Hydrogen in a spherical cavity with a metal wall: local-energy bounds

In atomic units, H = −½∇² − 1/r + 1/3 − 1.5/(9 − r²) acts in the 3D continuum region r < 3, with ψ = 0 at r = 3. The last two terms are the potentials of the charge that the nucleus and the electron induce on the grounded wall. Bound E, the lowest level with ℓ = 0, from both sides. Levels are counted within that sector.

Bounds are rounded outwards (lower ones down, upper ones up). Gaps come from the printed numbers.

Put r = 3x and write the radial function as f(x). On 0 < x < 1,
  Hf = [−(x − x³)f″ − (2 − 2x²)f′ − (6 − 3x − 6x² + 6x³)f]/(18x − 18x³).
The boundary condition is f(1) = 0. If f > 0 inside, E lies between the extremes of the local energy e = Hf/f (Barta). For e to stay finite, f needs f′(0) = −3f(0) (the cusp) and f″(1) = −½f′(1).

For f = a₀ + a₁x + a₂x² + a₃x³ that means 3a₀ + a₁ = 0, a₀ + a₁ + a₂ + a₃ = 0 and a₁ + 6a₂ + 15a₃ = 0, so f = 1 − 3x + 3x² − x³ = (1 − x)(1 − 2x + x²). It has a multiple zero at an end, and gives no two-sided bound.

Degree 6 allows:
  f = (1 − x)(14 − 28x + 34x² − 25x³ + 11x⁴ − 2x⁵) = 14 − 42x + 62x² − 59x³ + 36x⁴ − 13x⁵ + 2x⁶,
  f′ = −42 + 124x − 177x² + 144x³ − 65x⁴ + 12x⁵,
  f″ = 124 − 354x + 432x² − 260x³ + 60x⁴,
  (18x − 18x³)·Hf = −78x + 210x² − 144x³ − 87x⁴ + 96x⁵ + 129x⁶ − 204x⁷ + 90x⁸ − 12x⁹,
  e = (−26 + 18x + 14x² − 19x³ − 20x⁴ + 22x⁵ − 4x⁶)/(84 − 84x + 36x² + 54x³ − 84x⁴ + 54x⁵ − 12x⁶).
Expand both polynomials in x^j(1 − x)^(6 − j):
j | numerator | denominator | ratio
0 | −26 | 84 | −0.3095
1 | −138 | 420 | −0.3286
2 | −286 | 876 | −0.3265
3 | −303 | 1038 | −0.2919
4 | −203 | 714 | −0.2843
5 | −85 | 276 | −0.3080
6 | −15 | 48 | −0.3125
The denominators are positive, so f has no other zero and e is a weighted mean of the ratios. Rows 1 and 4 prove −0.3286 ≤ E ≤ −0.2843. Subdivision sharpens that to −0.3194 ≤ E ≤ −0.2994, with e least near x = 0.20.

Degree 8 does better:
  f = (1 − x)(725 − 1450x + 1764x² − 1402x³ + 827x⁴ − 340x⁵ + 91x⁶ − 11x⁷) = 725 − 2175x + 3214x² − 3166x³ + 2229x⁴ − 1167x⁵ + 431x⁶ − 102x⁷ + 11x⁸,
  f′ = −2175 + 6428x − 9498x² + 8916x³ − 5835x⁴ + 2586x⁵ − 714x⁶ + 88x⁷,
  f″ = 6428 − 18996x + 26748x² − 23340x³ + 12930x⁴ − 4284x⁵ + 616x⁶,
  (18x − 18x³)·Hf = −4059x + 12183x² − 14058x³ + 6480x⁴ + 1887x⁵ − 3015x⁶ − 1161x⁷ + 3504x⁸ − 2373x⁹ + 678x¹⁰ − 66x¹¹,
  e = (−1353 + 1355x − 623x² − 441x³ + 370x⁴ + 176x⁵ − 405x⁶ + 182x⁷ − 22x⁸)/(4350 − 4350x + 1884x² + 2172x³ − 3450x⁴ + 2922x⁵ − 1494x⁶ + 480x⁷ − 66x⁸).
Expand both polynomials in x^j(1 − x)^(8 − j):
j | numerator | denominator | ratio
0 | −1353 | 4350 | −0.311034
1 | −9469 | 30450 | −0.310969
2 | −29022 | 93234 | −0.311281
3 | −51492 | 165726 | −0.310706
4 | −58465 | 187920 | −0.311116
5 | −43557 | 139872 | −0.311406
6 | −20841 | 67002 | −0.311050
7 | −5902 | 18972 | −0.311090
8 | −761 | 2448 | −0.310866
Rows 5 and 3, rounded outwards, prove −0.311407 ≤ E ≤ −0.310705. Subdivision sharpens that to −0.311135 ≤ E ≤ −0.310866, with e least near x = 0.67.

The next level in the sector is Δ ≈ 1.44 higher. Polynomials fitted to flatten e about a numerical solution's energy, checked exactly, give:
degree | lower | upper | gap/Δ | seconds
5 | −0.338 | −0.276 | 0.043 | 0.006
7 | −0.31134 | −0.31081 | 3.7e-4 | 0.01
9 | −0.311074 | −0.311057 | 1.2e-5 | 0.01
11 | −0.31106608 | −0.31106532 | 5.3e-7 | 0.02

At E ≈ −0.3111 the eigenfunction's series begins 1 − 3x + 4.43x² − 4.37x³ + 3.07x⁴ − 1.56x⁵, and f/725 begins 1 − 3x + 4.43x² − 4.37x³ + 3.07x⁴ − 1.61x⁵. The printed f of degree 8 has ⟨r⟩ ≈ 1.203, against 1.203 for the eigenfunction (both uncertified). Its bounds are 1.9e-4 Δ apart, while its mean energy agrees with E to 1e-8 Δ.

Local-energy bounds on the lowest level at four values of ℓ:
ℓ | lower | upper
0 | −0.3111 | −0.3110
1 | 0.5224 | 0.5225
2 | 1.2846 | 1.2847
3 | 2.1542 | 2.1543
So E lies below every level of ℓ = 1, 2 and 3.